Quantum Max Cut on a graph with 13 vertices and 18 edges

On 13 qubits, hᵢⱼ = (1 − SWAPᵢⱼ)/2 projects on a singlet. Bound the top eigenvalue λ of Σ hᵢⱼ over the 18 edges 1–2, 1–7, 2–3, 2–13, 3–4, 4–5, 4–9, 5–6, 5–13, 6–7, 6–8, 7–8, 8–9, 8–13, 9–10, 10–11, 11–12, 12–13.

Bounds are rounded outwards (lower ones down, upper ones up). Percentages come from the printed bounds, and the share of λ that the matching achieves is rounded down.

Any state's score bounds λ from below. A maximum cut, {1,3,6,9,11,13} | {2,4,5,7,8,10,12}, misses 4–5, 7–8, and scores 16/2 as a product state. Singlets on the matching 2–3, 4–5, 6–7, 8–9, 10–11, 12–13 leave 1/4 on the other edges, and score 6 + 12/4 = 9.

From above, a star of d edges has Σh ≤ (d+1)/2, so the positive parts of 2⟨h⟩ − 1 form a fractional matching. Its dual, yᵢ + yⱼ ≥ 1 with y = 1/2 on every vertex, gives λ ≤ (18 + 6.5)/2 = 12.25.

Squares of Hermitian operators are nonnegative, and expand by h² = h and {hᵢⱼ, hᵢₖ} = (hᵢⱼ + hᵢₖ − hⱼₖ)/2.
  (3 − 2(h₁,₂ + h₁,₇))² = 9 − 6(h₁,₂ + h₁,₇) − 2h₂,₇, weight 1
  (3 − 2(h₂,₃ + h₃,₄))² = 9 − 6(h₂,₃ + h₃,₄) − 2h₂,₄, weight 1
  (2 − (h₄,₅ + h₅,₆ + h₅,₁₃))² = 4 − 2(h₄,₅ + h₅,₆ + h₅,₁₃) − 0.5(h₄,₆ + h₄,₁₃ + h₆,₁₃), weight 3
  (2 − (h₄,₉ + h₈,₉ + h₉,₁₀))² = 4 − 2(h₄,₉ + h₈,₉ + h₉,₁₀) − 0.5(h₄,₈ + h₄,₁₀ + h₈,₁₀), weight 3
  (3 − 2(h₁₀,₁₁ + h₁₁,₁₂))² = 9 − 6(h₁₀,₁₁ + h₁₁,₁₂) − 2h₁₀,₁₂, weight 1
  (2 − (h₂,₁₃ + h₈,₁₃ + h₁₂,₁₃))² = 4 − 2(h₂,₁₃ + h₈,₁₃ + h₁₂,₁₃) − 0.5(h₂,₈ + h₂,₁₂ + h₈,₁₂), weight 3
  (3 − 2(h₆,₇ + h₆,₈ + h₇,₈))² = 9 − 6(h₆,₇ + h₆,₈ + h₇,₈), weight 1
The weighted sum is ≥ 0, with constant 9 + 9 + 3×4 + 3×4 + 9 + 3×4 + 9 = 72. Dropping non-edges, each coefficient of −h should reach 6:
  1–2: 6
  1–7: 6
  2–3: 6
  2–13: 3×2 = 6
  3–4: 6
  4–5: 3×2 = 6
  4–9: 3×2 = 6
  5–6: 3×2 = 6
  5–13: 3×2 = 6
  6–7: 6
  6–8: 6
  7–8: 6
  8–9: 3×2 = 6
  8–13: 3×2 = 6
  9–10: 3×2 = 6
  10–11: 6
  11–12: 6
  12–13: 3×2 = 6
So λ ≤ 72/6 = 12.

Diagonalization certifies 10.7076 ≤ λ ≤ 10.7077. Measured from the lower end, the stars are 14% off and these squares 12%. At level k of a hierarchy, a semidefinite program finds the best sum of squares of degree-k polynomials in Paulis or swaps:
  Pauli level 1 (78 moments): λ ≤ 15.3811, 44% off
  swap level 1 (2223 moments, 3 s): λ ≤ 11.1888, 4.5% off
  Pauli level 2 (2223 moments, 4 s): λ ≤ 10.9075, 1.9% off

Uncertified ⟨h⟩ at swap level 1 (in brackets, the top eigenstate): 0.62 (0.54) on 1–2, 0.78 (0.86) on 1–7, 0.70 (0.61) on 2–3, 0.53 (0.52) on 2–13, 0.70 (0.79) on 3–4, 0.56 (0.26) on 4–5, 0.58 (0.57) on 4–9, 0.77 (0.79) on 5–6, 0.51 (0.60) on 5–13, 0.49 (0.48) on 6–7, 0.51 (0.55) on 6–8, 0.45 (0.20) on 7–8, 0.62 (0.62) on 8–9, 0.60 (0.63) on 8–13, 0.69 (0.66) on 9–10, 0.71 (0.69) on 10–11, 0.73 (0.75) on 11–12, 0.66 (0.57) on 12–13. The relaxation puts 24.243 on the 78 pairs within {1…13}, where a total spin ≥ 1/2 allows (13 − 1)(13 + 3)/8 = 24. That constraint alone gives 11.1624, closing 5% of the gap.

By the printed squares alone, the matching achieves 9/12 ≥ 75.0% of λ. With an integral matching the star formula would read (18 + 6)/2 = 12, and the squares prove that too.